A particle in a polyiamond of 26 triangles

▲A ·· ▲B ▼C ▲D ▼E ··
▼F ▲G ▼H ▲I ▼J ▲K ··
▲L ▼M ▲N ▼O ▲P ▼Q ··
▼R ▲S ▼T ▲U ▼V ▲W ▼X
·· ·· ▲Y ▼Z ·· ·· ··

These equilateral triangles of side 1 are joined along their common edges. Bound the lowest eigenvalue λ₁ of the continuum −∇² with hard walls. Where is the particle?

Bounds are rounded outwards (lower ones down, upper ones up), and the tabulated levels μ are rounded down. Gaps come from the printed bounds.

The area is 13√3/2, so Faber–Krahn gives λ₁ ≥ 1.613. Along the three lattice directions, chord lengths ℓ are at most (4, 4, 4) in T, U and V; (4, 4, 3) in G, H, I, M, N, O and P; (4, 3, 3) in J, K and Q. Each chord costs at least π²/ℓ², |∇ψ|² is 2/3 of the three squared derivatives' sum, and no triangle, listed or not, has a smaller Σ1/ℓ² than the first, so λ₁ ≥ (2π²/3)(1/16 + 1/16 + 1/16) ≥ 1.233.

Crouzeix–Raviart functions are linear on each triangle and match only at edge midpoints. Their lowest level μ obeys μu = 16u − 4s, where s sums u over the other edges of an edge's two triangles. By Collatz–Wielandt, the largest s/u for any positive u on the 30 inner edges bounds μ from below:

edge | u | s | s/u ≤
AF | 12 | 42 | 3.500
BC | 20 | 47 + 24 = 71 | 3.550
BH | 47 | 20 + 67 + 80 = 167 | 3.554
CD | 24 | 20 + 20 + 45 = 85 | 3.542
DE | 20 | 24 + 45 = 69 | 3.450
DJ | 45 | 24 + 20 + 74 + 41 = 159 | 3.534
FG | 42 | 12 + 67 + 69 = 148 | 3.524
GH | 67 | 47 + 42 + 69 + 80 = 238 | 3.553
GM | 69 | 42 + 67 + 49 + 85 = 243 | 3.522
HI | 80 | 47 + 67 + 74 + 96 = 284 | 3.550
IJ | 74 | 45 + 80 + 96 + 41 = 262 | 3.541
IO | 96 | 80 + 74 + 99 + 88 = 341 | 3.553
JK | 41 | 45 + 74 + 26 = 145 | 3.537
KQ | 26 | 41 + 51 = 92 | 3.539
LM | 49 | 69 + 20 + 85 = 174 | 3.552
LR | 20 | 49 + 19 = 68 | 3.400
MN | 85 | 69 + 49 + 99 + 83 = 300 | 3.530
NO | 99 | 96 + 85 + 83 + 88 = 352 | 3.556
NT | 83 | 85 + 99 + 47 + 64 = 295 | 3.555
OP | 88 | 96 + 99 + 51 + 67 = 313 | 3.557
PQ | 51 | 26 + 88 + 67 = 181 | 3.550
PV | 67 | 88 + 51 + 59 + 39 = 237 | 3.538
RS | 19 | 20 + 47 = 67 | 3.527
ST | 47 | 83 + 19 + 64 = 166 | 3.532
TU | 64 | 83 + 47 + 59 + 38 = 227 | 3.547
UV | 59 | 67 + 64 + 38 + 39 = 208 | 3.526
UZ | 38 | 64 + 59 + 11 = 134 | 3.527
VW | 39 | 67 + 59 + 11 = 137 | 3.513
WX | 11 | 39 | 3.546
YZ | 11 | 38 | 3.455

So μ ≥ 16 − 4×313/88 = 39/22, from OP. Liu's bound 1/λ₁ ≤ 1/μ + (0.1893h)² allows for what such functions miss on triangles of side h. With h = 1 it gives λ₁ ≥ 1.666. From above, take a continuous piecewise linear ψ with these values on the lattice with h = 1/2, where dots lie on the wall:

     ·       ·   ·   ·   ·   ·
   ·   ·   ·   4   4   2   ·
 ·   1   ·   7   9   7   ·
   ·   4   9  13  12   7   ·
     ·   9  15  16  12   5   ·
   ·   7  13  16  14   8   ·
 ·   4   9  13  13   9   ·   ·   ·
   ·   4   6   8   7   3   1   ·
     ·   ·   ·   3   ·   ·   ·
           ·   1   ·
         ·   ·   ·

With Σψ² = 2841 and Σψψ′ = 7357 over neighbouring pairs, λ₁ ≤ 32(8523 − 7357)/(8523 + 7357) ≤ 2.350. On finer meshes, the same two methods give:

h | edges | μ | lower | upper | gap/upper | time
1/2 | 138 | 2.021 | 1.985 | 2.338 | 15% | 10 ms
1/4 | 588 | 2.099 | 2.089 | 2.216 | 5.7% | 20 ms
1/8 | 2424 | 2.130 | 2.127 | 2.175 | 2.2% | 50 ms
1/16 | 9840 | 2.142 | 2.141 | 2.161 | 0.93% | 0.6 s (also bounding λ₂ to λ₅)

Given λ₂ ≥ 4.68 from the last mesh, Lehmann–Goerisch with 2785 quartic functions narrows this to 2.150905 ≤ λ₁ ≤ 2.150978.

From the largest down, the probabilities in the best trial state, and in brackets those of the Crouzeix–Raviart eigenvector at h = 1 (both uncertified), are O 16.2% (14.3%), N 13.8% (12.6%), I 13.0% (11.3%), P 7.8% (7.9%), M 7.3% (7.4%), H 7.2% (7.0%), T 6.4% (6.9%), J 5.5% (4.8%), G 4.7% (5.7%), V 3.5% (4.9%), U 3.3% (4.6%), Q 1.9% (1.8%) and the other 14 together 9.4% (10.8%).